A local energy with a node for a cosh-type well on the line

(a) A particle on the line has H = −d²/dx² + V with V = (1/4) cosh⁴x − 4 sech²x (ħ²/2m = 1). E₀ < E₁ < … are its levels among even states. Bound the excited level E₁.
(b) As in (a), with V = (1/4) cosh⁴x − 12 sech²x.
(c) As in (a), with V = (1/4) cosh⁴x − 20 sech²x.

Bounds are rounded outwards (lower ones down, upper ones up). Gaps and percentages come from the rounded numbers as printed.

(a) Put y = sech²x ∈ (0, 1], so that y′ = −2y tanh x, tanh²x = 1 − y and V = 1/(4y²) − 4y.

Let ξ = P exp(−∫W dx) have one node in x > 0. States that vanish at ξ's node form a subspace of codimension one, on which Barta's argument works on each side, so E₁ ≥ inf U with U = Hξ/ξ = V + W′ − W² + (2WP′ − P″)/P. W is chosen to cancel the pole, and primes mean d/dx.

Take P = y − 23/30 and W = (69/(140y)) tanh x. Then
  2WP′ − P″ = −69/35 − 71y/35 + 6y² = (18/7 + 6y)(y − 23/30)
  V + W′ − W² = 139/(19600y²) + 24081/(19600y) − 69/140 − 4y
  U = 139/(19600y²) + 24081/(19600y) + 291/140 + 2y
  y²(U − 26/5) = 139/19600 + 24081y/19600 − 437y²/140 + 2y³ = 2y(y − 437/560)² + 139/19600 + 1679y/156800 ≥ 0
so E₁ ≥ 26/5 = 5.2.

Take P = y − 4/5 and W = (12/(25y) + 2/5) tanh x. Then
  2WP′ − P″ = −48/25 − 92y/25 + 38y²/5 = (12/5 + 38y/5)(y − 4/5)
  V + W′ − W² = 49/(2500y²) + 504/(625y) − 32/125 − 86y/25
  U = 49/(2500y²) + 504/(625y) + 268/125 + 104y/25
  y²(U − 731/125) = 49/2500 + 504y/625 − 463y²/125 + 104y³/25 = (y − 9/20)²(1/25 + 104y/25) + 23/2000 ≥ 0
so E₁ ≥ 731/125 > 5.84.

Upper bound. The eigenvalues of H on any two-dimensional subspace, its Ritz values, lie above E₀ and E₁ in turn. Take φ = sech³x and the orthogonal χ = (y − 6/7)φ. Matrix elements are taken as (g, Hh) = ∫(g′h′ + Vgh). Averaging over the normalized φ², ⟨yⁿ⁺¹⟩/⟨yⁿ⟩ = 2(n + 3)/(2n + 7), so ⟨1/y²⟩ = 15/8, ⟨1/y⟩ = 5/4, ⟨y⟩ = 6/7, ⟨y²⟩ = 16/21 and ⟨y³⟩ = 160/231. Then
  (φ, Hφ) = ⟨1/(4y²) + 9 − 13y⟩ = 15/32 + 9 − 78/7 = −375/224
  (φ, Hχ) = ⟨−3/(14y²) + 1/(4y) − 54/7 + 183y/7 − 19y²⟩ = −45/112 + 5/16 − 54/7 + 1098/49 − 304/21 = 151/1176
  (χ, Hχ) = ⟨9/(49y²) − 3/(7y) + 1345/196 − 1728y/49 + 403y²/7 − 29y³⟩ = 135/392 − 15/28 + 1345/196 − 10368/343 + 6448/147 − 4640/231 = 6667/30184
  ‖χ‖² = ⟨36/49 − 12y/7 + y²⟩ = 36/49 − 72/49 + 16/21 = 4/147
The Ritz values solve (E + 375/224)(E − 20001/2464) = 22801/37632, so E₀ ≤ 567/176 − √((12063/2464)² + 22801/37632) < −1.73 and E₁ ≤ 567/176 + √((12063/2464)² + 22801/37632) < 8.18.

So 5.84 ≤ E₁ ≤ 8.18, a gap of 28% of the spacing E₁ − E₀ (8.42). Numerically (uncertified) E₁ ≈ 6.635. On the same scale the lower bounds 5.20 and 5.84 miss it by 17% and 9.4%, and the upper by 18%.

(b) Put y = sech²x ∈ (0, 1], so that y′ = −2y tanh x, tanh²x = 1 − y and V = 1/(4y²) − 12y.

Take P = y − 5/6 and W = (3/2) tanh x. Then
  2WP′ − P″ = 12y² − 10y = 12y(y − 5/6)
  V + W′ − W² = 1/(4y²) − 9/4 − 33y/4
  U = 1/(4y²) − 9/4 + 15y/4
  y²(U − 1/2) = 1/4 − 11y²/4 + 15y³/4 = (y − 1/2)²(1 + 15y/4) + y/16 ≥ 0
so E₁ ≥ 1/2 = 0.5.

Upper bound. Take φ = sech³x and the orthogonal χ = (y − 6/7)φ. Averaging over the normalized φ², ⟨yⁿ⁺¹⟩/⟨yⁿ⟩ = 2(n + 3)/(2n + 7), so ⟨1/y²⟩ = 15/8, ⟨1/y⟩ = 5/4, ⟨y⟩ = 6/7, ⟨y²⟩ = 16/21 and ⟨y³⟩ = 160/231. Then
  (φ, Hφ) = ⟨1/(4y²) + 9 − 21y⟩ = 15/32 + 9 − 18 = −273/32
  (φ, Hχ) = ⟨−3/(14y²) + 1/(4y) − 54/7 + 33y − 27y²⟩ = −45/112 + 5/16 − 54/7 + 198/7 − 144/7 = −5/56
  (χ, Hχ) = ⟨9/(49y²) − 3/(7y) + 1345/196 − 288y/7 + 499y²/7 − 37y³⟩ = 135/392 − 15/28 + 1345/196 − 1728/49 + 7984/147 − 5920/231 = 1175/12936
  ‖χ‖² = ⟨36/49 − 12y/7 + y²⟩ = 36/49 − 72/49 + 16/21 = 4/147
The Ritz values solve (E + 273/32)(E − 1175/352) = 75/256, so E₀ ≤ −457/176 − √((2089/352)² + 75/256) < −8.55 and E₁ ≤ −457/176 + √((2089/352)² + 75/256) < 3.37.

So 0.50 ≤ E₁ ≤ 3.37, a gap of 26% of the spacing E₁ − E₀ (11.1). Numerically (uncertified) E₁ ≈ 2.499. On the same scale the lower bound misses it by 18%, and the upper by 7.8%.

(c) Put y = sech²x ∈ (0, 1], so that y′ = −2y tanh x, tanh²x = 1 − y and V = 1/(4y²) − 20y.

Take P = y − 7/8 and W = (5/2) tanh x. Then
  2WP′ − P″ = 16y² − 14y = 16y(y − 7/8)
  V + W′ − W² = 1/(4y²) − 25/4 − 45y/4
  U = 1/(4y²) − 25/4 + 19y/4
  y²(U + 47/16) = 1/4 − 53y²/16 + 19y³/4 = (y − 1/2)²(7/16 + 19y/4) + (y − 3/8)² ≥ 0
so E₁ ≥ −47/16 > −2.94.

Upper bound. Take φ = (sech x)^(7/2) and the orthogonal χ = (y − 7/8)φ. Averaging over the normalized φ², ⟨yⁿ⁺¹⟩/⟨yⁿ⟩ = (2n + 7)/(2(n + 4)), so ⟨1/y²⟩ = 8/5, ⟨1/y⟩ = 6/5, ⟨y⟩ = 7/8, ⟨y²⟩ = 63/80 and ⟨y³⟩ = 231/320. Then
  (φ, Hφ) = ⟨1/(4y²) + 49/4 − 129y/4⟩ = 2/5 + 49/4 − 903/32 = −2491/160
  (φ, Hχ) = ⟨−7/(32y²) + 1/(4y) − 343/32 + 1519y/32 − 157y²/4⟩ = −7/20 + 3/10 − 343/32 + 10633/256 − 9891/320 = −183/1280
  (χ, Hχ) = ⟨49/(256y²) − 7/(16y) + 2465/256 − 14945y/256 + 1583y²/16 − 201y³/4⟩ = 49/160 − 21/40 + 2465/256 − 104615/2048 + 99729/1280 − 46431/1280 = −331/10240
  ‖χ‖² = ⟨49/64 − 7y/4 + y²⟩ = 49/64 − 49/32 + 63/80 = 7/320
The Ritz values solve (E + 2491/160)(E + 331/224) = 33489/35840, so E₀ ≤ −4773/560 − √((7891/1120)² + 33489/35840) < −15.63 and E₁ ≤ −4773/560 + √((7891/1120)² + 33489/35840) < −1.41.

So −2.94 ≤ E₁ ≤ −1.41, a gap of 11% of the spacing E₁ − E₀ (13.8). Numerically (uncertified) E₁ ≈ −1.826. On the same scale the lower bound misses it by 8.1%, and the upper by 3.0%.